The dipole moment μ_z of HPP from energy bounds alone

HPP lies in the yz plane, with z pointing from P to P′ and H on the +y side. It has P–H = 1.44 Å, P–P′ = 2.01 Å and ∠HPP′ = 98°. Ĥ is the Coulomb Hamiltonian of 9 electrons (22 more are frozen) in 8 orbitals: 10a′² 11a′² 12a′² 3a″² 13a′¹ of Hartree–Fock (ROHF) in cc-pVDZ, and the 3 virtual combinations closest to the STO-3G space. Its rounded integrals define a finite-basis problem, not the continuum one. Energies are in mEh, with totals counted from E(ROHF) = −682.016 Eh. The spin-averaged Fock levels are 10a′ −669 (48% on P′), 11a′ −482 (48% on P), 12a′ −393 (58% on P), 3a″ −357 (51% on P), 13a′ −156 (94% on P′), 4a″ 108 (51% on P′), 14a′ 382 (55% on P) and 15a′ 432 (51% on P). Percentages are uncertified weights of orbitals on atoms and, below, of vectors in excitations i → a of the ROHF determinant (only the largest are listed).

ψ is the lowest of 1204 ²A′ states (in Cs), and A is the dipole moment μ_z, Σqz over all charges q, about the centre of nuclear charge (in D). Operators are projected on these states. Enclose ⟨A⟩ in ψ from the concavity of the lowest energy of Ĥ + λA, using a sharp floor under the second level and these trial states, found anew at each λ in fixed orbitals: Ritz vectors in the Hartree–Fock determinant's Krylov spaces. Bounds are rounded outwards. Widths are taken from the printed bounds; other table entries, intermediate steps and diagnostics use unrounded values.

As exceptions, the worked example's bounds on ⟨A⟩, its δ, each λ* and ratios quoted in the text come from the printed numbers. The Ritz bound U is rounded up, and Temple's L down.

Shell by shell, ROHF gives −2.091 (frozen electrons) + 2×0.441 (10a′) + 2×1.794 (11a′) + 2×0.954 (12a′) − 2×0.067 (3a″) − 4.291 (13a′) ≈ −0.14. A's spectrum lies between A₋ = −32.8 and A₊ = 38.8. With ψ as a trial state, the lowest ²A′ level of Ĥ + λ(A + 0.1) obeys E₀(λ) ≤ E₀(0) + λ(⟨A⟩ + 0.1). So ⟨A⟩ is enclosed by a Ritz bound U ≥ E₀(0) and Temple's L = E − σ²/(β − E) ≤ E₀(±λ), where E and σ are a trial state's mean energy and spread. β is the second level (at λ = 0, 86% 12a′ → 13a′) rounded down, and is proved by an untimed Cholesky factorization after lifting the lowest state. λ is in mEh per D.

Krylov 6 (6 functions) has U = −61.74. At λ = 5, L = −64.950 − 20.177²/(44 + 64.950) ≈ −68.69, so ⟨A⟩ ≥ −0.1 + (−68.69 + 61.74)/5 ≈ −1.5. At λ = −5, L = −63.391 − 15.019²/(59 + 63.391) ≈ −65.24, so ⟨A⟩ ≤ −0.1 + (−61.74 + 65.24)/5 ≈ 0.6.
λ | E | σ | β | L | ⟨A⟩
−20 | −97.08 | 15.3 | 32 | −98.90 | ≤ 1.8
−10 | −69.86 | 13.6 | 57 | −71.33 | ≤ 0.9
−5 | −63.39 | 15.0 | 59 | −65.24 | ≤ 0.6
−2 | −61.82 | 15.9 | 58 | −63.95 | ≤ 1.1
−1 | −61.68 | 16.4 | 57 | −63.94 | ≤ 2.1
0 | −61.74 | 16.8 | 55 | −64.17 | –
1 | −61.99 | 17.3 | 54 | −64.59 | ≥ −3.0
2 | −62.44 | 17.9 | 52 | −65.26 | ≥ −1.9
5 | −64.95 | 20.2 | 44 | −68.69 | ≥ −1.5
10 | −73.07 | 25.3 | 26 | −79.54 | ≥ −1.9
20 | −104.36 | 41.4 | −26 | −126.25 | ≥ −3.4

Summed over excited states, the uncertified curvature −E₀″(0) is χ = 2×2.51²/294 (73% 3a″ → 4a″) + 2×2.66²/534 (31% 11a′ → 14a′) + 2×4.00²/603 (14% 11a′ → 15a′) + 2×1.52²/607 (25% 3a″² → 13a′ 15a′) + … ≈ 0.200. If the uncertainty δ = U − L(0) = 2.43 and χ stayed constant, ±λ would give a width of 2δ/λ + χλ, which is least, 2.0, at λ* = √(4.86/0.200) ≈ 4.9. Of the actual 2.1, rounding aside, about 48% comes from curvature, 44% from the errors of L and the rest from the error of U. Upper bounds E cannot replace L: doing so at λ = ±0.2 would claim [−0.274, −0.235], and miss the true −0.286.

For each trial space, trying round λ in a range set by λ*, the excitation gap and A's spread, and with the width in units of 0.145, the distance from ROHF's −0.141 to the uncertified true −0.286:
trial | dimension | ms each | δ | λ* | best λ tried | lower | upper | width
ROHF | 1 | <0.1 | 1100 | 100 | ±10 | A₋ | A₊ | 490
Krylov 2 | 2 | 3 | 88 | 30 | 10, −20 | −16 | 11 | 190
Krylov 4 | 4 | 7 | 11 | 10 | ±10 | −3.6 | 1.8 | 37
Krylov 6 | 6 | 10 | 2.4 | 4.9 | ±5 | −1.5 | 0.6 | 14
Krylov 8 | 8 | 14 | 0.92 | 3.0 | ±2 | −1.1 | 0.4 | 10
Krylov 12 | 12 | 21 | 0.026 | 0.51 | ±0.5 | −0.40 | −0.18 | 1.5
Krylov 16 | 16 | 28 | 0.0038 | 0.19 | ±0.2 | −0.326 | −0.247 | 0.54

From Krylov 6 to Krylov 16, δ shrinks 630-fold and the width 27-fold. The ROHF value, −0.1406, is first excluded by Krylov 12, and Krylov 16 proves that correlation in this space lowers ⟨A⟩ by 0.106 to 0.186 D. ⟨A⟩ is negative, as Krylov 12 is the first to prove. Of the uncertified shift, −0.145, changes of occupation (chiefly 11a′ −0.026, 12a′ −0.025, 3a″ −0.077, 4a″ +0.084 and 14a′ +0.027) supply −0.026. The other −0.119 is off-diagonal, A_pq times the density matrix, with its largest terms from 11a′–13a′ (2×1.81×(−0.0381) ≈ −0.14), 12a′–13a′ (2×1.32×(−0.0439) ≈ −0.12) and 3a″–4a″ (2×4.25×0.00867 ≈ 0.074).

Varying P–H, with new orbitals, Krylov 16 gives:
P–H | ROHF value | β − U | δ | λ | lower | upper
1.30 Å | −0.21 | 118 | 0.0054 | ±0.2 | −0.398 | −0.303
1.44 Å | −0.14 | 117 | 0.0038 | ±0.2 | −0.326 | −0.247
1.70 Å | 0.05 | 115 | 0.0027 | ±0.2 | −0.179 | −0.109
1.90 Å | 0.22 | 113 | 0.0040 | ±0.2 | −0.103 | −0.019